Local energies of the spin-½ Heisenberg chain of linked triangles with a field along x

Each cell n ∈ ℤ has spins aₙ, bₙ and cₙ of length ½ (ħ = 1), and

H = Σₙ [aₙ·bₙ + bₙ·cₙ + aₙ·cₙ + 0.25 cₙ·aₙ₊₁ − 0.75 (aˣₙ + bˣₙ + cˣₙ)].

Bound the ground-state energy per cell, e, by Barta's inequality with Jastrow functions.

Bounds are rounded outwards (lower ones down, upper ones up), but a fraction's decimal after ≈ is rounded to the nearest. Gaps come from the printed bounds.

No pattern of turns by π about z, repeating every one or two cells, makes all off-diagonal elements negative. So replace each by minus its size, which gives an energy e′ ≤ e. The gaps below include e − e′. The ground state is then nonnegative, so for any ψ > 0, e′ is an average of the local energy Hψ/ψ per cell over configurations, and at least its minimum. A pattern lists the sites in the order a₁, b₁, c₁, a₂, … and repeats.

For ψ = 1 the local energy is −0.3125 on ↑↑↑, −2.5625 on ↑↑↓, −2.3125 on ↑↓↑, −1.4375 on ↑↑↑↑↑↓ and −2.4375 on ↑↑↓↑↓↑, and a search of all patterns finds nothing lower than −2.5625.

For ψ = Πₙ u^(2 (aᶻₙbᶻₙ + bᶻₙcᶻₙ)) v^(2 aᶻₙcᶻₙ) w^(2 cᶻₙaᶻₙ₊₁), lowering aᶻₙ and raising bᶻₙ multiplies ψ by u^(2cᶻₙ) v^(−2cᶻₙ) w^(−2cᶻₙ₋₁); lowering bᶻₙ and raising cᶻₙ, by u^(−2aᶻₙ) v^(2aᶻₙ) w^(2aᶻₙ₊₁); lowering aᶻₙ and raising cᶻₙ, by w^(−2cᶻₙ₋₁ + 2aᶻₙ₊₁); lowering cᶻₙ and raising aᶻₙ₊₁, by u^(−2bᶻₙ + 2bᶻₙ₊₁) v^(−2aᶻₙ + 2cᶻₙ₊₁); lowering aᶻₙ, by u^(−2bᶻₙ) v^(−2cᶻₙ) w^(−2cᶻₙ₋₁); lowering bᶻₙ, by u^(−2aᶻₙ − 2cᶻₙ); lowering cᶻₙ, by u^(−2bᶻₙ) v^(−2aᶻₙ) w^(−2aᶻₙ₊₁) (with the values before the move).

pattern | local energy | at u = 11/16, v = 11/16, w = 15/16
↑↑↑ | 0.8125 − 0.375u⁻² − 0.75u⁻¹v⁻¹w⁻¹ | −1.6735
↑↑↓ | −0.6875 − 0.875u⁻¹vw − 0.5w² − 0.125v² − 0.375uvw | −2.1725
↑↓↑ | −0.1875 − 1.75uv⁻¹w⁻¹ − 0.375u² | −2.2314
↑↑↑↑↑↓ | −0.25 − 0.1875(u⁻² + u⁻¹v⁻¹w⁻¹ + u⁻¹v⁻¹w + u⁻¹vw⁻¹ + uvw) − 0.25u⁻¹vw | −1.9592
↑↑↑↓↓↓ | 0.6875 − 0.125u⁻²v⁻² − 0.375u⁻² − 0.75u⁻¹v⁻¹w | −2.1530
↑↑↓↓↑↑ | −0.5625 − 0.875u⁻¹vw⁻¹ − 0.5w⁻² − 0.375uvw⁻¹ | −2.2538
↑↓↑↓↑↓ | −0.3125 − 1.75uv⁻¹w − 0.125u²v⁻² − 0.375u² | −2.2554
↑↑↓↓↑↑↓↓↑↑↓↓ | −1.125 − 0.0625u⁻²v² − 0.5u⁻¹vw⁻¹ − 0.375(u⁻¹vw + uvw⁻¹) | −2.2615

Each piece of the local energy depends on at most six consecutive spins, so a configuration is a path through overlapping words, and the lowest is a cycle. The table shows a few, including the lowest from a search of them all, the pattern ↑↑↓↓↑↑↓↓↑↑↓↓, so e ≥ −2171/960 ≈ −2.2615.

A matrix-product state of bond dimension 32 gives e ≤ −1.1504. Each row below optimizes one factor for every product of z components of its type and of even degree. Distances count places in the order above. The factors printed above were simplified, so a row of the same type can do better. A gap is the distance to −1.1504 as a fraction of |e| ≈ 1.1504.

products | factors | e ≥ | gap | some lowest patterns | time
pairs, distance ≤ 1 | 3 | −2.466 | 114% | ↓↑↑, ↓↓↑, ↑↑↓↑↓↓ | 0.02 s
pairs, distance ≤ 2 | 6 | −2.248 | 95% | ↑↑↑↓↓↓, ↑↑↓↓↓↑, ↑↓↑↓↑↓ | 0.03 s
pairs, distance ≤ 3 | 9 | −2.221 | 93% | ↓↑↓, ↑↑↑↓↓↓, ↓↑↑↓↓↑ | 0.05 s
pairs, distance ≤ 4 | 12 | −2.218 | 93% | ↑↑↑↓↓↓, ↑↓↑↓↑↓, ↓↑↑↓↓↑ | 0.2 s
pairs, distance ≤ 5 | 15 | −2.211 | 92% | ↑↑↑↓↓↓, ↑↓↑↓↑↓, ↑↑↑↑↑↑↓↓↓↓↓↓ | 0.7 s
degree ≤ 4, distance ≤ 3 | 12 | −2.216 | 93% | ↑↑↑↓↓↓, ↑↑↓↑↓↓, ↑↑↓↓↑↓ | 0.1 s
degree ≤ 4, distance ≤ 4 | 24 | −2.208 | 92% | ↑↑↓↓↑↓, ↑↓↑↑↓↓, ↑↓↑↓↑↓ | 0.5 s

So local energies and that state give −2.208 ≤ e ≤ −1.1504. The lower bound comes from the optimized factors of the row “degree ≤ 4, distance ≤ 4”, by a separate certificate that is not printed. For comparison, locally translation-invariant density matrices on seven spins give e ≥ −1.1530 (0.3 s), a gap of 0.0026, which is 407 times narrower than the 1.0576 of local energies. Altogether, with those density matrices, −1.1530 ≤ e ≤ −1.1504.